Certifying the spin gap of a C₁₄H₁₄ hydrocarbon with one hexagon in the extended Hubbard model

The molecule is C₁₄H₁₄, with the SMILES C=CC=Cc1cccc(C=CC=C)c1. Its 14 carbons, numbered in that order, have one π orbital each, and the 14 bonds are 1–2–…–13, 5–14 and 9–14. The Hamiltonian is H = −t Σ hᵢⱼ + U Σ nᵢ↑nᵢ↓ + V Σ (nᵢ − 1)(nⱼ − 1), where hᵢⱼ = Σσ (c†ᵢσ cⱼσ + h.c.) hops along a bond. Here t = 1, U = 3 and V = 0.5 on the bonds, so energies are in units of t.

For 14 π electrons in this finite lattice model, E(M) is the lowest energy with Sᶻ = M, that is, with total spin at least M. Is the ground state a singlet, and by what margin?

Bounds are rounded outwards (lower ones down, upper ones up). Gaps and percentages come from the rounded numbers.

The Hückel levels are ±2.241, ±1.802, ±1.578, ±1.247, ±1.107, ±0.511 and ±0.445, so 14 free electrons close a shell below a gap of 0.890. Atom by atom, the frontier orbitals are (0.37, 0.16, −0.30, −0.30, 0.16, 0.37, 0, −0.37, −0.16, 0.30, 0.30, −0.16, −0.37, 0) at −0.445 and (0.37, −0.16, −0.30, 0.30, 0.16, −0.37, 0, 0.37, −0.16, −0.30, 0.30, 0.16, −0.37, 0) at 0.445. Atoms 1, 3, 5, 7, 9, 11 and 13 form one sublattice, against seven in the other, so Ovchinnikov's rule suggests S = 0.

Free electrons have −17.86 at M = 0 and −16.97 at M = 1. With the interaction, matrix-product states of bond dimension 200 give E(0) ≤ −10.689 and E(1) ≤ −10.117.

The trial states suggest Δ = E(1) − E(0) ≈ 0.572, but a positive lower bound on Δ needs a lower bound on E(1) above −10.689. We minimize ⟨H⟩ over moments for which ⟨A†B⟩ is a positive semidefinite matrix, and verify the dual solution in interval arithmetic. The sector enters as ⟨A†Z⟩ = 0 for Z = Σnᵢ − 14 and, for M = 1, the total Sᶻ − 1. Moments are averaged over particle–hole conjugation and the symmetry (1↔13, 2↔12, 3↔11, 4↔10, 5↔9, 6↔8). Rung 0 draws A and B from 1, cᵢσ, nᵢ, nᵢ↑nᵢ↓, cᵢ↑cᵢ↓ and the spins Sᵢ, and each later rung adds a family, all together with adjoints, spin-rotated images and i ↔ j.

rung | added | moments | seconds | E(0) ≥ | E(1) ≥ | Δ ≥ | Δ ≤
0 | – | 229 and 402 | 0.2 | −17.863 | −16.973 | −6.284 | 7.746
1 | nᵢ↓cᵢ↑ on the 14 atoms | 296 and 543 | 0.3 | −12.581 | −12.190 | −1.501 | 2.464
2 | c†ᵢσ cⱼσ′ and cᵢσ cⱼσ′ on the 14 bonds | 647 and 1359 | 2.7 | −11.513 | −11.055 | −0.366 | 1.396
3 | Sᶻᵢcⱼ↑ + S⁻ᵢcⱼ↓ on the 14 bonds | 890 and 1852 | 4.8 | −11.116 | −10.679 | 0.010 | 0.999
4 | nᵢcⱼ↑ on the 14 bonds | 1283 and 2652 | 16 | −11.000 | −10.581 | 0.108 | 0.883
5 | c†ⱼ↓cᵢ↑cᵢ↓ on the 14 bonds | 1826 and 3752 | 36 | −10.916 | −10.501 | 0.188 | 0.799

Rung 3 is the first to prove Δ > 0, and the last bracket is 107% as wide as the expected gap. So the ground state is a singlet, as the sublattice count suggested, and these bounds put every other spin at least 0.188 higher. The differences of each rung's two lower bounds, 0.391, 0.458, 0.437, 0.419 and 0.415 from rung 1 on, are only estimates. At rung 3, a rotation-invariant mixture with only ⟨S²⟩ ≥ 2 has 890 moments and gives E(1) ≥ −11.115, a loss of 0.436.

Some uncertified moments at rung 5, beside the symmetry-averaged trial states', are:

moment | M = 0, optimum | M = 0, trial | M = 1, optimum | M = 1, trial
⟨Sᶻ₁⟩ | 0.000 | 0.000 | 0.163 | 0.173
⟨Sᶻ₂⟩ | 0.000 | 0.000 | 0.007 | −0.002
⟨Sᶻ₃⟩ | 0.000 | 0.000 | 0.085 | 0.088
⟨Sᶻ₄⟩ | 0.000 | 0.000 | 0.089 | 0.114
⟨Sᶻ₅⟩ | 0.000 | 0.000 | 0.003 | −0.018
⟨Sᶻ₆⟩ | 0.000 | 0.000 | 0.103 | 0.116
⟨Sᶻ₇⟩ | 0.000 | 0.000 | −0.009 | −0.037
⟨Sᶻ₁₄⟩ | 0.000 | 0.000 | 0.110 | 0.095
⟨h₁₂⟩ | 1.482 | 1.542 | 1.256 | 1.269
⟨h₂₃⟩ | 0.876 | 0.806 | 1.058 | 1.053
⟨h₃₄⟩ | 1.393 | 1.457 | 1.113 | 1.068
⟨h₄₅⟩ | 0.830 | 0.738 | 0.982 | 0.938
⟨h₅₆⟩ | 1.080 | 1.115 | 0.982 | 0.973
⟨h₅,₁₄⟩ | 1.111 | 1.145 | 1.037 | 1.071
⟨h₆₇⟩ | 1.209 | 1.220 | 1.184 | 1.202

For other values of V the first rungs give these lower bounds on Δ.

V | E(0) ≤ | E(1) ≤ | difference | rung 1 | rung 2 | rung 3
0 | −9.828 | −9.318 | 0.510 | −0.591 | −0.474 | 0.032
0.375 | −10.459 | −9.904 | 0.555 | −1.249 | −0.389 | 0.018
0.75 | −11.186 | −10.571 | 0.615 | −2.056 | −0.324 | −0.009
1.5 | −13.137 | −12.290 | 0.847 | −4.192 | −0.289 | −0.208
3 | −25.487 | −22.226 | 3.261 | −5.221 | 1.188 | 1.188